Quantum Max Cut on a triangle-free graph with 10 vertices and 13 edges

On 10 qubits, hᵢⱼ = (1 − SWAPᵢⱼ)/2 projects on a singlet. Bound the top eigenvalue λ of Σ hᵢⱼ over the 13 edges 1–2, 1–7, 2–3, 3–4, 3–6, 4–5, 4–8, 5–6, 5–10, 6–7, 7–8, 8–9, 9–10.

Bounds are rounded outwards (lower ones down, upper ones up). Percentages come from the printed bounds, and the share of λ that the matching achieves is rounded down.

Any state's score bounds λ from below. A maximum cut, {1,2,4,6,8,10} | {3,5,7,9}, misses 1–2, 4–8, and scores 11/2 as a product state. Singlets on the matching 1–2, 3–6, 4–5, 7–8, 9–10 leave 1/4 on the other edges, and score 5 + 8/4 = 7.

From above, a star of d edges has Σh ≤ (d+1)/2, so the positive parts of 2⟨h⟩ − 1 form a fractional matching. Its dual, yᵢ + yⱼ ≥ 1 with y = 1/2 on every vertex, gives λ ≤ (13 + 5)/2 = 9.

Squares of Hermitian operators are nonnegative, and expand by h² = h and {hᵢⱼ, hᵢₖ} = (hᵢⱼ + hᵢₖ − hⱼₖ)/2. Images are under (1 9)(2 10)(3 5)(4 6)(7 8).
  (3 − 2(h₁,₂ + h₁,₇))² = 9 − 6(h₁,₂ + h₁,₇) − 2h₂,₇, weight 1, 2 images
  (3 − 2(h₁,₂ + h₂,₃))² = 9 − 6(h₁,₂ + h₂,₃) − 2h₁,₃, weight 1, 2 images
  (2 − (h₂,₃ + h₃,₄ + h₃,₆))² = 4 − 2(h₂,₃ + h₃,₄ + h₃,₆) − 0.5(h₂,₄ + h₂,₆ + h₄,₆), weight 3, 2 images
  (2 − (h₃,₄ + h₄,₅ + h₄,₈))² = 4 − 2(h₃,₄ + h₄,₅ + h₄,₈) − 0.5(h₃,₅ + h₃,₈ + h₅,₈), weight 3, 2 images
  (2 − (h₁,₇ + h₆,₇ + h₇,₈))² = 4 − 2(h₁,₇ + h₆,₇ + h₇,₈) − 0.5(h₁,₆ + h₁,₈ + h₆,₈), weight 3, 2 images
The weighted sum is ≥ 0, with constant 2×9 + 2×9 + 2×3×4 + 2×3×4 + 2×3×4 = 108. Dropping non-edges, each coefficient of −h should reach 12:
  1–2, 9–10: 2×6 = 12
  1–7, 8–9: 6 + 3×2 = 12
  2–3, 5–10: 6 + 3×2 = 12
  3–4, 5–6: 2×3×2 = 12
  3–6, 4–5: 2×3×2 = 12
  4–8, 6–7: 2×3×2 = 12
  7–8: 2×3×2 = 12
So λ ≤ 108/12 = 9.

Diagonalization certifies 8.10745 ≤ λ ≤ 8.10746. Measured from the lower end, the stars are 11% off and these squares 11%. At level k of a hierarchy, a semidefinite program finds the best sum of squares of degree-k polynomials in Paulis or swaps:
  Pauli level 1 (25 moments): λ ≤ 11.4024, 41% off
  swap level 1 (355 moments): λ ≤ 8.2997, 2.4% off
  Pauli level 2 (355 moments, 0.2 s): λ ≤ 8.1502, 0.53% off
  swap level 1 plus products of two edges (995 moments, 1 s): λ ≤ 8.10746, <0.001% off

Uncertified ⟨h⟩ at swap level 1 (in brackets, the top eigenstate), for one edge of each symmetry class: 0.76 (0.83) on 1–2, 0.63 (0.56) on 1–7, 0.60 (0.52) on 2–3, 0.72 (0.77) on 3–4, 0.57 (0.55) on 3–6, 0.54 (0.44) on 4–8, 0.68 (0.75) on 7–8. The relaxation puts 7.506 on the 21 pairs within {1…7}, where a total spin ≥ 1/2 allows (7 − 1)(7 + 3)/8 = 7.5. That constraint with its symmetry images gains almost nothing.

Total spin 5 scores 0. For each lower total spin S, the top eigenvalue, and its bound from swap level 1 with ⟨hS²⟩ = S(S+1)⟨h⟩ imposed:
  S = 4, irrep [9,1], dimension 10 − 1 = 9: x/2 ≈ 2.651, where x² − 7x + 9 = 0; bound 2.685
  S = 3, irrep [8,2], dimension 45 − 10 = 35: 4.772; bound 5.090
  S = 2, irrep [7,3], dimension 120 − 45 = 75: 6.513; bound 6.851
  S = 1, irrep [6,4], dimension 210 − 120 = 90: 7.609; bound 7.954
  S = 0, irrep [5,5], dimension 252 − 210 = 42: 8.107; bound 8.257
Only S = 0 has a bound reaching λ.

By the printed squares alone, the matching achieves 7/9 ≥ 77.7% of λ.